Effective mass along ∇x from the ground state's density, in a hexagonal lattice with space group P6₃22

In the infinite continuum, H = −∇² + (∇²√ρ)/√ρ has ground state √ρ, where

ρ = 1 + 0.3 C₁ + 0.3 C₂
C₁ = [sin x − sin y − sin(x − y)] sin z
C₂ = [sin(2x − y) − sin(x − 2y) − sin(x + y)] cos z

The coordinates are the phases of the reciprocal basis vectors, in which ∇² = ∂x² + ∂x∂y + ∂y² + 1.5∂z². For small k along ∇x the lowest band is φ|k|². Bound φ = m/m*, which is also a mean-field condensate's superfluid fraction at this density.

Bounds and percentage ranges are rounded outwards (lower limits down, upper ones up). Percentages come from the printed numbers.

For periodic u, the state √ρ exp(iκ(x + u)) has energy κ²J, where J = ⟨ρ|∇(x + u)|²⟩ is a mean over the cell. The best u is exact to order κ², so φ = min J. Subdividing the cell proves 0.22 ≤ ρ ≤ 1.78, so φ ≥ 0.22. By Cauchy–Schwarz, any conserved current also gives a lower bound. A uniform one gives φ ≥ 1/⟨1/ρ⟩ ≥ 0.83. At fixed x, ρ averages to 1, so no u(x) improves on φ ≤ 1.

Any u has a residual r = ∇·ρ∇(x + u), and correcting it would lower J by exactly ⟨r (−∇·ρ∇)⁻¹ r⟩. Replacing ρ there by its extremes puts the minimum between J − R/0.22 and J − R/1.78, where R = ⟨r (−∇²)⁻¹ r⟩. These 24 waves are needed, with −∇²f = tf:

wave | t | mean square
f₁ = cos x sin z | 2.5 | 1/4
f₂ = cos y sin z + cos(x − y) sin z | 2.5 | 1/2
f₃ = cos(2x − y) cos z − cos(x + y) cos z | 4.5 | 1/2
f₄ = sin x | 1 | 1/2
f₅ = sin y + sin(x − y) | 1 | 1
f₆ = sin(2x − y) + sin(x + y) | 3 | 1
f₇ = sin 2x | 4 | 1/2
f₈ = sin 2y + sin(2x − 2y) | 4 | 1
f₉ = sin x cos 2z | 7 | 1/4
f₁₀ = sin y sin 2z − sin(x − y) sin 2z | 7 | 1/2
f₁₁ = sin y cos 2z + sin(x − y) cos 2z | 7 | 1/2
f₁₂ = sin 3x | 9 | 1/2
f₁₃ = sin 3y + sin(3x − 3y) | 9 | 1
f₁₄ = sin(2x − y) cos 2z + sin(x + y) cos 2z | 9 | 1/2
f₁₅ = sin 2x cos 2z | 10 | 1/4
f₁₆ = sin 2y sin 2z − sin(2x − 2y) sin 2z | 10 | 1/2
f₁₇ = sin 2y cos 2z + sin(2x − 2y) cos 2z | 10 | 1/2
f₁₈ = sin(4x − 2y) + sin(2x + 2y) | 12 | 1
f₁₉ = sin(3x − y) sin 2z − sin(2x + y) sin 2z | 13 | 1/2
f₂₀ = sin(3x − 2y) sin 2z − sin(x + 2y) sin 2z | 13 | 1/2
f₂₁ = sin(2x − 3y) sin 2z + sin(x − 3y) sin 2z | 13 | 1/2
f₂₂ = sin 3x cos 2z | 15 | 1/4
f₂₃ = sin 3y cos 2z + sin(3x − 3y) cos 2z | 15 | 1/2
f₂₄ = sin(4x − 2y) cos 2z + sin(2x + 2y) cos 2z | 18 | 1/2

∇x·∇C₁ = f₁ − 0.5 f₂ and ∇x·∇C₂ = 1.5 f₃. So u = 0 has r = 0.3 f₁ − 0.15 f₂ + 0.45 f₃ and R = 0.3²×(1/4)/2.5 + 0.15²×(1/2)/2.5 + 0.45²×(1/2)/4.5 ≈ 0.03600, giving 0.836 ≤ φ ≤ 0.980. Next vary u in f₁, f₂ and f₃.

−∇·(C₁∇f₁) = (1/8) f₅ − (3/8) f₆ + (1/2) f₇ − (7/8) f₁₁ + (9/8) f₁₄ − (5/4) f₁₅
−∇·(C₂∇f₁) = −(5/8) f₁₀ + f₁₆ + (11/8) f₁₉
−∇·(C₁∇f₂) = −(1/4) f₄ + (1/8) f₅ + (3/8) f₆ − (1/2) f₈ + (7/4) f₉ − (7/8) f₁₁ − (9/8) f₁₄ + (5/4) f₁₇
−∇·(C₂∇f₂) = (5/8) f₁₀ − f₁₆ + (11/8) f₂₀ − (11/8) f₂₁
−∇·(C₁∇f₃) = (9/8) f₁₀ − (3/2) f₁₆ + (15/8) f₁₉ − (15/8) f₂₀
−∇·(C₂∇f₃) = (3/8) f₆ − (9/4) f₁₂ − (9/8) f₁₃ + (9/8) f₁₄ + (3/2) f₁₈ − (15/4) f₂₂ − (15/8) f₂₃ + (9/4) f₂₄

With coefficients c₁, c₂ and c₃, J = 1 − 0.15 c₁ + 0.15 c₂ − 0.45 c₃ + 0.625 c₁² + 1.25 c₂² + 2.25 c₃². Near its minimum, u = 0.12 f₁ − 0.06 f₂ + 0.1 f₃ has J ≈ 0.96400 and
r = −0.0045 f₄ − 0.00225 f₅ + 0.009 f₆ − 0.018 f₇ − 0.009 f₈ + 0.0315 f₉ + 0.01575 f₁₁ + 0.0675 f₁₂ + 0.03375 f₁₃ − 0.0945 f₁₄ + 0.045 f₁₅ − 0.009 f₁₆ + 0.0225 f₁₇ − 0.045 f₁₈ − 0.10575 f₁₉ + 0.081 f₂₀ − 0.02475 f₂₁ + 0.1125 f₂₂ + 0.05625 f₂₃ − 0.0675 f₂₄.
Then R ≈ 0.00243 (its largest parts being 20% from f₁₄, 18% from f₁₉ and 10% from f₁₂), so 0.9529 ≤ φ ≤ 0.9627. The best u has the symmetry of ∇x·∇ρ, and all such waves up to a cutoff give:

symmetrized waves in u | J ≤ | φ ≥ | φ ≤ | width/(1 − φ) | time
12 with t ≤ 4.5 | 0.9639 | 0.9532 | 0.9626 | 24% | 1 ms
27 with t ≤ 8.5 | 0.9639 | 0.9533 | 0.9626 | 24% | 6 ms
61 with t ≤ 14.5 | 0.9619 | 0.9588 | 0.9615 | 6.9% | 3 ms
137 with t ≤ 26.5 | 0.96113 | 0.96078 | 0.96109 | 0.80% | 3 ms
306 with t ≤ 44.5 | 0.961042 | 0.960987 | 0.961035 | 0.12% | 15 ms
441 with t ≤ 58 | 0.961031 | 0.961012 | 0.961028 | 0.041% | 35 ms

So 1.040552 ≤ m*/m ≤ 1.040570. Second order in ρ − 1 gives 1 − 0.03600, which is provably too high, by 7.6% to 7.7% of 1 − φ. Along ∇z, φ lies in [0.9309, 0.9310], so that direction is heavier.

Changing the modulation gives:

ρ | second order | certified φ
1 + 0.15 C₁ + 0.15 C₂ | 0.9910 | [0.9908, 0.9909]
1 + 0.3 C₂ | 0.9775 | [0.9761, 0.9762]
1 + 0.3 C₁ | 0.9865 | [0.9858, 0.9859]